12 repelling beads joined by 11 springs into a tree

Classical beads a to l move in a plane. Each of the springs ab, bc, bl, cd, cg, ch, ci, cj, ck, de, df has the energy r²/2, and each of the 66 pairs of beads adds −ln r, r being their distance. Springs can cross. Enclose the lowest energy E₀.

Bounds are rounded outwards (lower ones down, upper ones up), the best c down, and energies in other dimensions up. Unless stated otherwise, gaps come from the printed bounds, and shares of the gap are rounded so that they add up.

For any w > 0, −ln r ≥ m(w) − wr²/2 with m = (1 + ln w)/2, and equality at w = 1/r². Giving each pair a weight w leaves Σ m(w) plus a quadratic form in the positions, with the matrix Ω = L − L(w), where L is the springs' graph Laplacian and L(w) that of the weights. So Ω ⪰ 0 proves E₀ ≥ Σ m(w).

Equal weights. The degrees are 1, 3, 7, 3, 1, 1, 1, 1, 1, 1, 1, 1, and det(λ − L) = λ(λ − 1)⁶(λ² − 4λ + 1)(λ³ − 12λ² + 33λ − 12). Its lowest nonzero root, 0.2679, must cover the eigenvalue 12w of L(w), so w = 0.02232 (rounded down) and E₀ ≥ −92.48.

Paths. There are 11, 27, 24, 4 pairs at graph distances D = 1, 2, 3, 4. Try w = c/D². By Cauchy–Schwarz a pair's r² is at most D times the sum of r² along a shortest path, so it loads each spring there by c/D, shared equally among such paths. The loads, divided by c, are
bc cd: 1 + 8/2 + 14/3 + 4/4 = 10.6667
cg ch ci cj ck: 1 + 6/2 + 4/3 = 5.3333
ab bl de df: 1 + 2/2 + 6/3 + 2/4 = 4.5
Loads up to 1 keep Ω ⪰ 0, so c ≈ 0.09375. The unrounded c gives m ≈ −0.6836, −1.3767, −1.7822, −2.0699 and E₀ ≥ −95.75. Testing Ω directly allows c = 0.1537, for −79.43.

Free weights. E is convex in the Gram matrix of the beads, so its minimum in 11 dimensions is easy to find, and its unrounded distances give the best w, here rounded down.
pairs | D | r | w | m | r in 2D
ab bl de df | 1 | 1.920 | 0.271 | −0.1528 | 1.94
bc cd | 1 | 3.995 | 0.0626 | −0.8855 | 4.14
cg ch ci cj ck | 1 | 1.966 | 0.258 | −0.1774 | 1.60–2.19
ac ce cf cl | 2 | 5.738 | 0.0303 | −1.2483 | 5.91
al ef | 2 | 1.927 | 0.269 | −0.1565 | 1.90
bd | 2 | 7.821 | 0.0163 | −1.5583 | 8.26
bg bh bi bj bk dg dh di dj dk | 2 | 4.522 | 0.0489 | −1.0090 | 3.10–5.58
gh gi gj gk hi hj hk ij ik jk | 2 | 3.051 | 0.107 | −0.6175 | 1.72–3.90
ad be bf dl | 3 | 9.503 | 0.011 | −1.7549 | 9.92–10.06
ag ah ai aj ak eg eh ei ej ek fg fh fi fj fk gl hl il jl kl | 3 | 6.136 | 0.0265 | −1.3153 | 4.61–7.42
ae af el fl | 4 | 11.160 | 0.00802 | −1.9129 | 11.47–11.79
Ω has the diagonal 0.27, 2.113, 5.464, 2.113, 0.27, 0.27, 0.11, 0.11, 0.11, 0.11, 0.11, 0.27, and exact elimination finds only the positive pivots 0.270, 0.145, 0.427, 1.05, 0.0008, 0.0007, 0.003, 0.002, 0.002, 0.002, 0.0006. So E₀ ≥ −67.38. Weights of 14 digits (0.02 s) give −67.31, and with the best of 150 descents in 2D,
−67.31 ≤ E₀ ≤ −65.28.

Relative to the spring energy, which the virial theorem fixes at 33, the gap is 82% with equal weights, 92% with paths, 43% with the best c and 6.2% with free weights. The relaxed optimum spans 8 dimensions (numerically), with Σx² = 153, 5.76, 4.65, 4.65, 4.65, 4.65, 1.86, 1.86 along its principal axes. The trial has Σx² = 174, 16.2. Of the gap, from unrounded values, 0.1% is the quadratic form Ω, and the tangents lose 99.9%, led by the rows of gh (42.7%), ag (26.9%) and bg (24.0%). The best energies found in 1D (−59.08) and in 3D (−66.70) obey the same bound.